Building the Kantorovich potential of four electrons on 10 sites of a triangular lattice

A finite lattice model has four electrons, at most one per site. Along two unit vectors at 60°, the sites are A (2,0), B (3,0), C (3,1), D (2,2), E (3,2), F (1,3), G (2,3), H (3,3), J (0,4), K (3,4):

  A B
     C
    D E
   F G H
  J     K

The softened Coulomb pair energy 200/√(r² + 2) is rounded to w = 115, 89, 82, 67, 60, 53, 52, 47, 42 at squared distances r² = 1, 3, 4, 7, 9, 12, 13, 16, 21. The mean occupations are ρ = A 0.4, B 0.2, C 0.4, D 0.4, E 0.6, F 0.4, G 0.6, H 0.4, J 0.4, K 0.2. A plan is a mixture of configurations (lists of occupied sites) with these means, and V is the least mean repulsion of any plan. No quantum state with these occupations has less.

The pair energies are
    B   C   D   E   F   G   H   J   K
A 115  89  82  67  67  60  52  53  42
B     115  89  82  67  67  60  52  47
C         115 115  82  89  82  60  60
D             115 115 115  89  82  67
E                  89 115 115  67  82
F                     115  82 115  67
G                         115  89  89
H                              67 115
J                                  60

Given any potential u on the sites, call a configuration's repulsion minus its sum of u its net energy. If c is the lowest of the 210 net energies, averaging gives V ≥ c + Σ u_i ρ_i. Start from u = 0. The lowest configuration is ACJK, so V ≥ c = 89 + 53 + 42 + 60 + 60 + 60 = 364.

If every lowest configuration has at most k electrons in a set S, but ρ(S) > k, raising u on S by δ gains δ(ρ(S) − k), until a fuller configuration ties. Each step scans many sets for an S with a large gain. It lists the configurations that are lowest, then one that ties with them soonest and its present net energy.
1. S = CDEFGH has ρ = 2.8 but gets 1 from ACJK. ACHJ has 2 there, at 403, so δ = 39. Now u = (0, 0, 39, 39, 39, 39, 39, 39, 0, 0), c = 325, V ≥ 434.2.
2. S = BCDEG has ρ = 2.2 but gets 1 from ACHJ, ACJK. ACGK has 2 there, at 429 − 39 − 39 = 351, so δ = 26. Now u = (0, 26, 65, 65, 65, 39, 65, 39, 0, 0), c = 299, V ≥ 465.4.
3. S = CDEFG has ρ = 2.4 but gets at most 2 from ACGK, ACHJ, ACJK, BEJK. CEFK has 3 there, at 495 − 65 − 65 − 39 = 326, so δ = 27. Now u = (0, 26, 92, 92, 92, 66, 92, 39, 0, 0), c = 245, V ≥ 476.2.
4. S = DEGH has ρ = 2 but gets 1 from ACGK, CEFK. ACEG has 2 there, at 535 − 92 − 92 − 92 = 259, so δ = 14. Now u = (0, 26, 92, 106, 106, 66, 106, 53, 0, 0), c = 231, V ≥ 490.2.
5. S = ADFHJ has ρ = 2 but gets 1 from ACEG, ACGK, BEFG, CDGK, CEFK, CEGJ. AEFG has 2 there, at 513 − 106 − 66 − 106 = 235, so δ = 4. Now u = (4, 26, 92, 110, 106, 70, 106, 57, 4, 0), c = 227, V ≥ 494.2.
6. S = ABDFHJK has ρ = 2.4 but gets at most 2 from ACEG, ACGK, AEFG, BEFG, CDGK, CEFK, CEGJ. ACFH has 3 there, at 454 − 4 − 92 − 70 − 57 = 231, so δ = 4. Now u = (8, 30, 92, 114, 106, 74, 106, 61, 8, 4), c = 219, V ≥ 495.8.
7. S = EGHJK has ρ = 2.2 but gets at most 2 from ACFH, ACGK, AEFG, BEFG, CDGK, CEFK. BEGJ has 3 there, at 472 − 30 − 106 − 106 − 8 = 222, so δ = 3. Now u = (8, 30, 92, 114, 109, 74, 109, 64, 11, 7), c = 213, V ≥ 496.4.
8. S = H has ρ = 0.4 but gets none from ACGK, AEFG, BEFG, BEGJ, CDGK, CEFK. ACGH has 1 there, at 487 − 8 − 92 − 109 − 64 = 214, so δ = 1. Now u = (8, 30, 92, 114, 109, 74, 109, 65, 11, 7), c = 213, V ≥ 496.8.
9. S = ABDEHK has ρ = 2.2 but gets 2 from ACGH, ACGK, AEFG, BEFG, BEGJ, CDGK, CDHJ, CEFK. ADEG has 3 there, at 554 − 8 − 114 − 109 − 109 = 214, so δ = 1. Now u = (9, 31, 92, 115, 110, 74, 109, 66, 11, 8), c = 211, V ≥ 497.

No set is short now, yet the lowest configurations still can't be mixed into ρ. Maximizing over all potentials at once, a linear program, gives u = (−15, 7, 70, 111, 110, 78, 118, 77, 15, 14), c = 222 and V ≥ 497.4. Its lowest configurations do yield a plan, which attains that bound:
probability | configuration | repulsion | sum of u
0.2 | AEFG | 67 + 67 + 60 + 89 + 115 + 115 = 513 | 291
0.2 | AEFH | 67 + 67 + 52 + 89 + 115 + 82 = 472 | 250
0.2 | BEGJ | 82 + 67 + 52 + 115 + 67 + 89 = 472 | 250
0.2 | CDGK | 115 + 89 + 60 + 115 + 67 + 89 = 535 | 313
0.2 | CDHJ | 115 + 82 + 60 + 89 + 82 + 67 = 495 | 273
Hence V = 0.2·513 + 0.2·472 + 0.2·472 + 0.2·535 + 0.2·495 = 497.4, which is 130.36 below the mean field, Σ_{i<j} w_ij ρ_i ρ_j = 627.76. Relative to that 130.36, the gap was 102% initially, 25% after step 2, 2.5% after step 5, 0.77% after step 7 and 0.31% after step 9.

Since c doesn't depend on ρ, the same u is a tangent bound for every other density:
charge moved | tangent bound | exact | an optimal plan
0.2 from A to F | 497.4 + 0.2·93 = 516 | 516 | 0.2 AEFG + 0.2 BEFG + 0.2 CDHJ + 0.2 CGHJ + 0.2 DEFK
0.4 from E to K | 497.4 − 0.4·96 = 459 | 462.4 | 0.2 ADGK + 0.2 AEFK + 0.2 BDHJ + 0.2 CFGK + 0.2 CGHJ
0.4 from F to E | 497.4 + 0.4·32 = 510.2 | 518.4 | 0.4 ADEH + 0.4 CEGJ + 0.2 BEGK
0.4 from H to E | 497.4 + 0.4·33 = 510.6 | 516.8 | 0.2 ADEG + 0.2 AEFG + 0.2 BDEJ + 0.2 CEFK + 0.2 CEGJ